Testing ten moments of four fermion modes

The c are fermion operators, and n = c†c. Does any state have these means?
  (a) ⟨n₁⟩ = 0.3, ⟨n₂⟩ = 0.5, ⟨n₄⟩ = 0.8, ⟨n₂n₃⟩ = 0.1, ⟨n₂n₄⟩ = 0.5, ⟨n₃n₄⟩ = 0.2, ⟨n₁c†₂c₃⟩ = 0, ⟨n₁c†₂c₄⟩ = 0.1, ⟨n₃c†₂c₄⟩ = −0.2, ⟨n₄c†₂c₃⟩ = 0.4
  (b) ⟨n₁⟩ = 0.1, ⟨n₂⟩ = 0.15, ⟨n₄⟩ = 0.85, ⟨n₂n₃⟩ = 0.05, ⟨n₂n₄⟩ = 0.05, ⟨n₃n₄⟩ = 0.8, ⟨n₁c†₂c₃⟩ = 0.05, ⟨n₁c†₂c₄⟩ = 0, ⟨n₃c†₂c₄⟩ = −0.2, ⟨n₄c†₂c₃⟩ = 0.2
  (c) ⟨n₁⟩ = 0.48, ⟨n₂⟩ = 0.38, ⟨n₄⟩ = 0.52, ⟨n₂n₃⟩ = 0.16, ⟨n₂n₄⟩ = 0.06, ⟨n₃n₄⟩ = 0, ⟨n₁c†₂c₃⟩ = 0.26, ⟨n₁c†₂c₄⟩ = 0.24, ⟨n₃c†₂c₄⟩ = 0, ⟨n₄c†₂c₃⟩ = 0.1
  (d) ⟨n₁⟩ = 0.5, ⟨n₂⟩ = 0.32, ⟨n₄⟩ = 0.82, ⟨n₂n₃⟩ = 0.1, ⟨n₂n₄⟩ = 0.32, ⟨n₃n₄⟩ = 0.18, ⟨n₁c†₂c₃⟩ = 0.2, ⟨n₁c†₂c₄⟩ = −0.4, ⟨n₃c†₂c₄⟩ = 0, ⟨n₄c†₂c₃⟩ = 0.34

(a) For A = x₁·n₁c₄ + x₂·n₂c₃ + x₃·c†₂c₄c₃ + x₄·n₄c₂ with real x, every state has ⟨A†A + AA†⟩ = xᵀMx ≥ 0 (the T2 condition). Here Mᵢⱼ is the real part of ⟨Oᵢ†Oⱼ + OⱼOᵢ†⟩, for the operators O in A. The given means are real, so the adjoint of each operator has the same mean:
  M₁₁ = ⟨n₁⟩; M₁₂ = 0; M₁₃ = −⟨n₁c†₂c₃⟩; M₁₄ = −⟨n₁c†₂c₄⟩
  M₂₂ = ⟨n₂⟩; M₂₃ = ⟨n₃c†₂c₄⟩; M₂₄ = −⟨n₄c†₂c₃⟩
  M₃₃ = ⟨n₂⟩ − ⟨n₂n₃⟩ − ⟨n₂n₄⟩ + ⟨n₃n₄⟩; M₃₄ = 0
  M₄₄ = ⟨n₄⟩
With the given numbers, M = [[0.3, 0, 0, −0.1], [0, 0.5, −0.2, −0.4], [0, −0.2, 0.1, 0], [−0.1, −0.4, 0, 0.8]]. No principal 2 × 2 minor is negative. Completing squares,
  10xᵀMx = (−2x₂ + x₃)² + (x₂ − 4x₄)² + (1/3)(3x₁ − x₄)² − (25/3)x₄².

The squared forms are independent, so a negative coefficient makes xᵀMx negative for some x, and no state has these means. For example, A = 2n₂c₃ + n₄c₂ + 3c†₂c₄c₃ demands 13⟨n₂⟩ + ⟨n₄⟩ − 9⟨n₂n₃⟩ − 9⟨n₂n₄⟩ + 9⟨n₃n₄⟩ + 12⟨n₃c†₂c₄⟩ − 4⟨n₄c†₂c₃⟩ ≥ 0, but 13·0.5 + 0.8 − 9·0.1 − 9·0.5 + 9·0.2 + 12·(−0.2) − 4·0.4 = −0.3.

(b) With the given numbers, M = [[0.1, 0, −0.05, 0], [0, 0.15, −0.2, −0.2], [−0.05, −0.2, 0.85, 0], [0, −0.2, 0, 0.85]]. Completing squares,
  20xᵀMx = (1/2)(2x₁ − x₃)² + (1/17)(−4x₂ + 17x₄)² + (1/66)(−8x₂ + 33x₃)² + (611/561)x₂².

No square has a negative coefficient, which proves nothing by itself. But the means are those of −|1100⟩ − |1010⟩ + |0110⟩ + |0101⟩ + 4|0011⟩ (created in the order of the modes), of squared norm 20.

(c) With the given numbers, M = [[0.48, 0, −0.26, −0.24], [0, 0.38, 0, −0.1], [−0.26, 0, 0.16, 0], [−0.24, −0.1, 0, 0.52]]. Completing squares,
  50xᵀMx = (1/8)(−13x₁ + 8x₃)² + (1/19)(19x₂ − 5x₄)² + (1/184)(23x₁ − 96x₄)² − (11101/437)x₄².

No state has these means: A = 2n₁c₄ + n₄c₂ + 3c†₂c₄c₃ demands 4⟨n₁⟩ + 9⟨n₂⟩ + ⟨n₄⟩ − 9⟨n₂n₃⟩ − 9⟨n₂n₄⟩ + 9⟨n₃n₄⟩ − 12⟨n₁c†₂c₃⟩ − 4⟨n₁c†₂c₄⟩ ≥ 0, but 4·0.48 + 9·0.38 + 0.52 − 9·0.16 − 9·0.06 − 12·0.26 − 4·0.24 = −0.2.

(d) With the given numbers, M = [[0.5, 0, −0.2, 0.4], [0, 0.32, 0, −0.34], [−0.2, 0, 0.08, 0], [0.4, −0.34, 0, 0.82]]. Completing squares,
  50xᵀMx = (−5x₁ + 2x₃)² + (1/16)(16x₂ − 17x₄)² + (1/5872)(320x₁ + 367x₄)² − (6400/367)x₁².

No state has these means: A = n₁c₄ − n₂c₃ − n₄c₂ + 2c†₂c₄c₃ demands ⟨n₁⟩ + 5⟨n₂⟩ + ⟨n₄⟩ − 4⟨n₂n₃⟩ − 4⟨n₂n₄⟩ + 4⟨n₃n₄⟩ − 4⟨n₁c†₂c₃⟩ + 2⟨n₁c†₂c₄⟩ − 4⟨n₃c†₂c₄⟩ − 2⟨n₄c†₂c₃⟩ ≥ 0, but 0.5 + 5·0.32 + 0.82 − 4·0.1 − 4·0.32 + 4·0.18 − 4·0.2 + 2·(−0.4) − 2·0.34 = −0.32.